Free energy of a spin-1 Heisenberg cluster on a ring of 6

Quantum spins a, b, c, d, e, f of size 1 have H = ΣJ S·S′ = a·b + c·d + e·f − 2 (a·f + b·c + d·e). With ħ and Boltzmann's constant 1, bound F = −T ln Z at T = 2.

Bounds are rounded outwards (lower ones down, upper ones up), and the gaps between them come from the printed numbers.

There are 3⁶ = 729 states. With X = S(S + 1) = 2, the means mₙ of Hⁿ over them are m₁ = 0, m₂ = ΣJ²XX′/3 = (3×2² + 3×4×2²)/3 = 20 and, with no triangles, m₃ = −ΣJ³XX′/6 = −(3×2² − 3×8×2²)/6 = 14. Exact integer traces give the next ones as 3064/3, 2230, 1998584/27, 8379266/27.

Adding angular momenta, a·b ≥ −2, −2 a·f ≥ −2, −2 b·c ≥ −2, c·d ≥ −2, −2 d·e ≥ −2 and e·f ≥ −2, so H ≥ −12. Likewise a·b ≤ 1, −2 a·f ≤ 4, −2 b·c ≤ 4, c·d ≤ 1, −2 d·e ≤ 4 and e·f ≤ 1, so H ≤ 15.

Z/729 is the mean over the spectrum of φ(x) = exp(−(1/2)x), whose derivatives alternate in sign. A Gauss, Radau or Lobatto rule replaces the spectrum by a few weighted nodes with the same first K moments. It fixes none, one or both of those two ends as nodes, and the others are the roots of an orthogonal polynomial. By Hermite's remainder it overestimates Z if it has a node at −12, and otherwise underestimates it.
K = 2: Radau gives (5/41) φ(−12) + (36/41) φ(5/3) ≈ 49.20 + 0.38, so F ≥ −20.991.
   Radau gives (45/49) φ(−4/3) + (4/49) φ(15) ≈ 1.789 + 5×10⁻⁵, so F ≤ −14.346.
K = 3: Lobatto gives 0.07328 φ(−12) + 0.8851 φ(23/80) + 0.04166 φ(15) ≈ 29.56 + 0.77 + 2×10⁻⁵, so F ≥ −20.008.
   Gauss, from the roots of 10x² − 7x − 200, gives 0.5390 φ((7 − √8049)/20) + 0.4610 φ((7 + √8049)/20) ≈ 4.263 + 0.041, so F ≤ −16.102.
K = 4: Radau, from the roots of 1986x² − 6894x − 30547, gives 0.027126 φ(−12) + 0.6453 φ(−2.553) + 0.32753 φ(6.024) ≈ 10.94 + 2.31 + 0.02, so F ≥ −18.355.
   Radau, from the roots of 5835x² + 9675x − 98354, gives 0.41978 φ(−5.0175) + 0.5667 φ(3.359) + 0.01349 φ(15) ≈ 5.159 + 0.106 + 7×10⁻⁶, so F ≤ −16.505.
K = 5: Lobatto, from the roots of 134097x² − 133743x − 2157946, gives 0.017095 φ(−12) + 0.53682 φ(−3.5437) + 0.4383 φ(4.541) + 0.007819 φ(15) ≈ 6.897 + 3.157 + 0.045 + 4×10⁻⁶, so F ≥ −17.809.
   Gauss, from the roots of x³ − 2.0196x² − 49.653x + 26.392, gives 0.24426 φ(−6.3930) + 0.5974 φ(0.5233) + 0.1583 φ(7.889) ≈ 5.971 + 0.460 + 0.003, so F ≤ −16.906.
K = 6: Radau, from the roots of x³ − 4.99222x² − 39.3342x + 72.1144, gives 0.007216 φ(−12) + 0.337864 φ(−5.21123) + 0.5414 φ(1.610) + 0.1135 φ(8.593) ≈ 2.911 + 4.575 + 0.242 + 0.002, so F ≥ −17.274.
   Radau, from the roots of x³ + 0.74977x² − 45.061x − 20.288, gives 0.19267 φ(−6.8749) + 0.5708 φ(−0.4489) + 0.2335 φ(6.574) + 0.003058 φ(15) ≈ 5.993 + 0.714 + 0.009 + 2×10⁻⁶, so F ≤ −16.992.

Twenty traces took 0.4 s. Gaps are relative to −T ln 729 − F, which is 3.88 at the last row's midpoint, and some odd K are skipped.
K | F ≥ | F ≤ | gap
6 | −17.274 | −16.992 | 7.3%
7 | −17.155 | −17.050 | 2.7%
8 | −17.085 | −17.060 | 0.64%
9 | −17.0735 | −17.0663 | 0.19%
10 | −17.0686 | −17.0672 | 0.036%
12 | −17.067731 | −17.067665 | 0.0017%
14 | −17.0676903 | −17.0676878 | 6.4×10⁻⁵%
For the lower bound at K = 6, the floor −9.41 from a certified diagonalization gives −17.149.

The susceptibility has χT = tr M²e^(−H/T)/Z, with M = ΣSᶻ. The same rules bound that trace, on the spectrum weighted by M², and it is divided by the opposite bound on Z. The mean of M² over all states is ΣX/3 = 4, that of M²H is (2/9)ΣJXX′ = −8/3, and higher powers of H give 532/9, −568/9, 59948/27, −9464/9. With K = 12:
T | F ≥ | F ≤ | χT ≥ | χT ≤
8 | −53.934 | −53.933 | 4.164 | 4.165
4 | −28.629 | −28.628 | 4.027 | 4.028
2 | −17.068 | −17.067 | 3.336 | 3.338
1 | −12.27 | −12.24 | 2.11 | 2.17
1/2 | −10.92 | −10.26 | 0.29 | 4.63